A moment hierarchy for spins 2 on a gyroelongated triangular bipyramid

All 8 sites have spin s = 2. H = Σ J Sᵢ·Sⱼ over 18 bonds:
J = 1 on the path 1–2–…–6, 1–3, 1–4, 1–5, 1–7, 2–5, 2–6, 2–7, 3–6, 3–7, 4–6, 4–8, 5–8, 6–8
It has 390,625 states and 12 site symmetries. Enclose its ground-state energy E₀.

Bounds are rounded outwards (lower ones down, upper ones up). Gaps and percentages come from the printed bounds.

Luttinger–Tisza. As a matrix, J + diag(μ) ⪰ 0 for μ = 2 on {1…6} and 1.5 on {7,8}. Then H + ½Σ μSᵢ² is a sum of squares, and E₀ ≥ −½Σ μ s(s+1) = −½(6×2×6 + 2×1.5×6) ≥ −45.000. With s² instead, unentangled states have ⟨H⟩ ≥ −30.000.

Or split H into solvable pieces and their symmetry images, and add up the minima. S(A) sums the spins on the sites A:
  0.25 S₁·S(4,5,7) ≥ −0.25×2×(6 + 1) = −3.5; likewise S₂·S(5,6,7), S₃·S(4,6,7), S₄·S(1,3,8), S₅·S(1,2,8) and S₆·S(2,3,8)
  0.375 S(1,2,3,7)² ≥ 0; likewise S(4,5,6,8)²
  0.125 S(1,2,5)² ≥ 0; likewise S(1,3,4)², S(1,4,5)², S(2,3,6)², S(2,5,6)² and S(3,4,6)²
Pairs in several pieces get their full J: 0.75 + 0.25 = 1 on 1–2, 1–7; 4×0.25 = 1 on 1–4 (and pairs equivalent by symmetry). Subtract the squares' s(s+1) terms, 5.25×6 = 31.5. So E₀ ≥ −6×3.5 − 31.5 = −52.5.

From above, couple spins of sizes a and b to c (a ⊗ b → c), step by step. In a coupled state Sᵢ acts as gᵢS(A) (projection theorem), with g = 1 at first. Joining A to B adds the energy K times the product S(A)·S(B), where K = Σ J gᵢgⱼ over the bonds between them:
  Align S(1,3) to 4: g = 1/2, inner bonds 1×4 = 4.
  Align S(2,4) to 4: g = 1/2.
  Align S(5,6) to 4: g = 1/2, inner bonds 1×4 = 4.
  S(1,3) with S₇, 4 ⊗ 2 → 2: product (6 − 20 − 6)/2 = −10, K = 2×1×(1/2) = 1, energy −10; g scales by (20 − 10)/6 = 5/3 and −2/3.
  S(1,3,7) with S(2,4), 2 ⊗ 4 → 2: product (6 − 6 − 20)/2 = −10, K = 4×1×(1/2)×(5/6) + 1×(−2/3)×(1/2) = 4/3, energy −40/3; g scales by (6 − 10)/6 = −2/3 and 5/3.
  S(1,2,3,4,7) with S₈, 2 ⊗ 2 → 4: product (20 − 6 − 6)/2 = 4, K = 1×(5/6) = 5/6, energy 10/3; g scales by 1/2 and 1/2.
  S(1,2,3,4,7,8) with S(5,6), 4 ⊗ 4 → 0: product (0 − 20 − 20)/2 = −20, K = 2×1×(−5/18)×(1/2) + 4×1×(5/12)×(1/2) + 2×1×(1/2)×(1/2) = 19/18, energy −190/9.
So E₀ ≤ 2×4 − 10 − 40/3 + 10/3 − 190/9 = −298/9, with S = 0.

Matrix-product states of spin 0 keeping 10, 30 and 85 multiplets (0.9 s) certify E₀ ≤ −35.586, −37.298 and −37.384. From below, minimize ⟨H⟩ over moments that obey ⟨O†O⟩ ≥ 0 for O in a growing span of operators, and two commutator conditions that any ground state meets. Quadratics are Sᵢ·Sⱼ, Sᵢ×Sⱼ and the symmetric traceless tensors SᵢᵃSⱼᵇ (also with i = j). Gaps are relative to the best trial energy, −37.384:
  the identity and the 8 spins, which is Luttinger–Tisza with the best μ (6 moments, <0.1 s): E₀ ≥ −45.000, gap 20%
  + quadratics on the 18 bonds (51 moments, <0.1 s): E₀ ≥ −38.950, gap 4.2%
  + quadratics on 27 pairs within distance 2 (59 moments, <0.1 s): E₀ ≥ −38.632, gap 3.3%
  + quadratics on all 28 pairs (59 moments, <0.1 s): E₀ ≥ −38.631, gap 3.3%
  + ⟨[H, Sᵢ·Sⱼ×Sₖ]⟩ = 0 (59 moments, <0.1 s): E₀ ≥ −38.620, gap 3.3%
  + ⟨[O†, [H, O]]⟩ ≥ 0 (59 moments, 0.2 s): E₀ ≥ −38.353, gap 2.6%
  + Sᵢ(Sⱼ·Sₖ) and Sᵢ·Sⱼ×Sₖ on connected sites (370 moments, 0.5 s): E₀ ≥ −37.605, gap 0.59%
So −4.7007 ≤ E₀/8 ≤ −4.6730. Entanglement gains at least −30 + 37.384 = 7.384, and the enclosure's width, 0.221, is 3.0% of that.

The quadratics gain 6.369 in reaching −38.631. That bound falls to −39.227 (9% of the gain lost) without Sᵢ·Sⱼ, falls to −44.247 (88% of the gain lost) without Sᵢ×Sⱼ and falls to −38.742 (2% of the gain lost) without the tensors.

Uncertified mean ⟨Sᵢ·Sⱼ⟩ in the last relaxation (trial state in brackets):
  distance 1: −0.37 (−0.32) on 6 pairs like 1–2, −3.14 (−3.13) on 6 pairs like 1–4, −2.77 (−2.78) on 6 pairs like 1–7
  distance 2: 1.64 (1.56) on 3 pairs like 1–6, 2.13 (2.12) on 6 pairs like 1–8
  distance 3: −4.09 (−4.03) on 7–8
The pieces' gap of 40% arises as the trial state's unrounded correlations give 0.25 S₁·S(4,5,7) ≈ −2.3 against −3.5, 0.375 S(1,2,3,7)² ≈ 2.0 against 0 and 0.125 S(1,2,5)² ≈ 0.60 against 0.

With ⟨H⟩ at most the trial energy, quadratics and commutators certify that in any ground state ⟨Sᵢ·Sⱼ⟩, averaged over the 6 pairs like 1–2, is in [−1.42, 1.01], which leaves its sign open. Likewise S(S+1) ≤ 3.3, so the total spin is at most 1.